Effective mass along ∇x from the ground state's density, in a face-centred cubic lattice with space group F4₁32

In the infinite continuum, H = −∇² + (∇²√ρ)/√ρ has ground state √ρ, where

ρ = 1 + 0.25 C₁ + 0.15 C₂ − 0.1 C₃
C₁ = cos x cos y cos z + sin x sin y sin z
C₂ = cos(2x + 2y) + cos(2x − 2y) + cyclic
C₃ = cos 4x cos 2y − cos 4x cos 2z + cyclic

For small k along ∇x the lowest band is φ|k|². Bound φ = m/m*, which is also a mean-field condensate's superfluid fraction at this density. “+ cyclic” adds the two images, under x → y → z → x, of all the terms before it in its sum.

Bounds are rounded outwards (lower ones down, upper ones up). Percentages come from the printed numbers.

For periodic u, the state √ρ exp(iκ(x + u)) has energy κ²J, where J = ⟨ρ|∇(x + u)|²⟩ is a mean over the cell. The best u is exact to order κ², so φ = min J. Subdividing the cell proves 0.29 ≤ ρ ≤ 2.16, so φ ≥ 0.29. By Cauchy–Schwarz, any conserved current also gives a lower bound. A uniform one gives φ ≥ 1/⟨1/ρ⟩ ≥ 0.89, and straight streamlines (Leggett) the mean of each line's harmonic mean, φ ≥ 0.92. At fixed x, ρ averages to 1, so no u(x) improves on φ ≤ 1.

Any u has a residual r = ∇·ρ∇(x + u), and correcting it would lower J by exactly ⟨r (−∇·ρ∇)⁻¹ r⟩. Replacing ρ there by its extremes puts the minimum between J − R/0.29 and J − R/2.16, where R = ⟨r (−∇²)⁻¹ r⟩. These 27 waves are needed, with −∇²f = tf:

wave | t | mean square
f₁ = cos x sin y sin z − sin x cos y cos z | 3 | 1/4
f₂ = sin 2x cos 2y + sin 2x cos 2z | 8 | 1/2
f₃ = sin 4x cos 2y − sin 4x cos 2z | 20 | 1/2
f₄ = sin 2x cos 4y − sin 2x cos 4z | 20 | 1/2
f₅ = cos 3x sin y sin z + sin 3x cos y cos z | 11 | 1/4
f₆ = cos x sin 3y sin z + sin x cos y cos 3z | 11 | 1/4
f₇ = sin x cos 3y cos z + cos x sin y sin 3z | 11 | 1/4
f₈ = cos 2x sin 2y sin 2z | 12 | 1/8
f₉ = sin 4x | 16 | 1/2
f₁₀ = cos 3x sin 3y sin z − sin 3x cos y cos 3z | 19 | 1/4
f₁₁ = sin 3x cos 3y cos z − cos 3x sin y sin 3z | 19 | 1/4
f₁₂ = cos x sin 3y sin 3z − sin x cos 3y cos 3z | 19 | 1/4
f₁₃ = sin 4x cos 2y cos 2z | 24 | 1/8
f₁₄ = sin 2x cos 4y cos 2z + sin 2x cos 2y cos 4z | 24 | 1/4
f₁₅ = cos x sin 5y sin z − sin x cos y cos 5z | 27 | 1/4
f₁₆ = sin x cos 5y cos z − cos x sin y sin 5z | 27 | 1/4
f₁₇ = sin 4x cos 4y + sin 4x cos 4z | 32 | 1/2
f₁₈ = cos 5x sin 3y sin z + sin 5x cos y cos 3z | 35 | 1/4
f₁₉ = sin 5x cos 3y cos z + cos 5x sin y sin 3z | 35 | 1/4
f₂₀ = cos 3x sin 5y sin z + sin 3x cos y cos 5z | 35 | 1/4
f₂₁ = sin 3x cos 5y cos z + cos 3x sin y sin 5z | 35 | 1/4
f₂₂ = cos x sin 5y sin 3z + sin x cos 3y cos 5z | 35 | 1/4
f₂₃ = sin x cos 5y cos 3z + cos x sin 3y sin 5z | 35 | 1/4
f₂₄ = sin 4x cos 4y cos 2z − sin 4x cos 2y cos 4z | 36 | 1/4
f₂₅ = sin 2x cos 6y cos 2z − sin 2x cos 2y cos 6z | 44 | 1/4
f₂₆ = sin 6x cos 4y − sin 6x cos 4z | 52 | 1/2
f₂₇ = sin 4x cos 6y − sin 4x cos 6z | 52 | 1/2

∇x·∇C₁ = f₁, ∇x·∇C₂ = −4 f₂ and ∇x·∇C₃ = −4 f₃ + 2 f₄. So u = 0 has r = 0.25 f₁ − 0.6 f₂ + 0.4 f₃ − 0.2 f₄ and R = 0.25²×(1/4)/3 + 0.6²×(1/2)/8 + 0.4²×(1/2)/20 + 0.2²×(1/2)/20 ≈ 0.032708, giving 0.887 ≤ φ ≤ 0.985, which gains nothing from below. Next vary u in f₁ and f₂.

−∇·(C₁∇f₁) = −f₂ + (3/2) f₈
−∇·(C₂∇f₁) = (1/2) f₁ − 3 f₅ + (7/2) f₁₀ − (7/2) f₁₁ + (7/2) f₁₂
−∇·(C₃∇f₁) = −(3/2) f₆ + (3/2) f₇ + (1/2) f₁₀ + (1/2) f₁₁ − (5/2) f₁₅ − (5/2) f₁₆ + (9/4) f₁₈ − (9/4) f₁₉ − (9/4) f₂₀ + (9/4) f₂₁ + (9/4) f₂₂ − (9/4) f₂₃
−∇·(C₁∇f₂) = −2 f₁ + 4 f₅ + 2 f₆ + 2 f₇ − 3 f₁₀ + 3 f₁₁
−∇·(C₂∇f₂) = 4 f₂ + 8 f₉ + 24 f₁₃ + 12 f₁₄ + 8 f₁₇
−∇·(C₃∇f₂) = −f₃ + f₄ − 6 f₂₄ + 8 f₂₅ + 5 f₂₆ − 5 f₂₇

With coefficients c₁ and c₂, J = 1 − 0.125 c₁ + 0.6 c₂ + 0.76875 c₁² − 0.25 c₁c₂ + 4.3 c₂². Near its minimum, u = 0.07 f₁ − 0.068 f₂ has J ≈ 0.9753 and
r = 0.00075 f₁ + 0.0023 f₂ + 0.4068 f₃ − 0.2068 f₄ + 0.0995 f₅ + 0.0235 f₆ + 0.0445 f₇ − 0.02625 f₈ + 0.0816 f₉ − 0.08425 f₁₀ + 0.09125 f₁₁ − 0.03675 f₁₂ + 0.2448 f₁₃ + 0.1224 f₁₄ − 0.0175 f₁₅ − 0.0175 f₁₆ + 0.0816 f₁₇ + 0.01575 f₁₈ − 0.01575 f₁₉ − 0.01575 f₂₀ + 0.01575 f₂₁ + 0.01575 f₂₂ − 0.01575 f₂₃ + 0.0408 f₂₄ − 0.0544 f₂₅ − 0.034 f₂₆ + 0.034 f₂₇.
Then R ≈ 0.00656 (its largest parts being 63% from f₃, 16% from f₄ and 4.8% from f₁₃), so 0.952 ≤ φ ≤ 0.973. The best u has the symmetry of ∇x·∇ρ, and all such waves up to a cutoff give:

symmetrized waves in u | J ≤ | φ ≥ | φ ≤ | width/(1 − φ) | time
13 with t ≤ 20 | 0.9686 | 0.9655 | 0.9682 | 8.3% | 1 ms
30 with t ≤ 36 | 0.96795 | 0.96697 | 0.96782 | 2.6% | 1 ms
68 with t ≤ 67 | 0.96764 | 0.96742 | 0.96761 | 0.59% | 6 ms
152 with t ≤ 108 | 0.967566 | 0.967540 | 0.967562 | 0.068% | 3 ms
338 with t ≤ 187 | 0.9675550 | 0.9675537 | 0.9675549 | 0.0037% | 20 ms

So 1.0335330 ≤ m*/m ≤ 1.0335344. Second order in ρ − 1 gives 1 − 0.032708, which is provably too low, by about 0.81% of 1 − φ.

Changing the modulation gives:

ρ | second order | certified φ
1 + 0.125 C₁ + 0.075 C₂ − 0.05 C₃ | 0.9918 | [0.9919, 0.9920]
1 − 0.125 C₁ − 0.075 C₂ + 0.05 C₃ | 0.9918 | [0.9913, 0.9914]
1 + 0.15 C₂ − 0.1 C₃ | 0.9725 | [0.9717, 0.9718]
1 + 0.25 C₁ − 0.1 C₃ | 0.9898 | [0.9896, 0.9897]
1 + 0.25 C₁ + 0.15 C₂ | 0.9723 | [0.9742, 0.9743]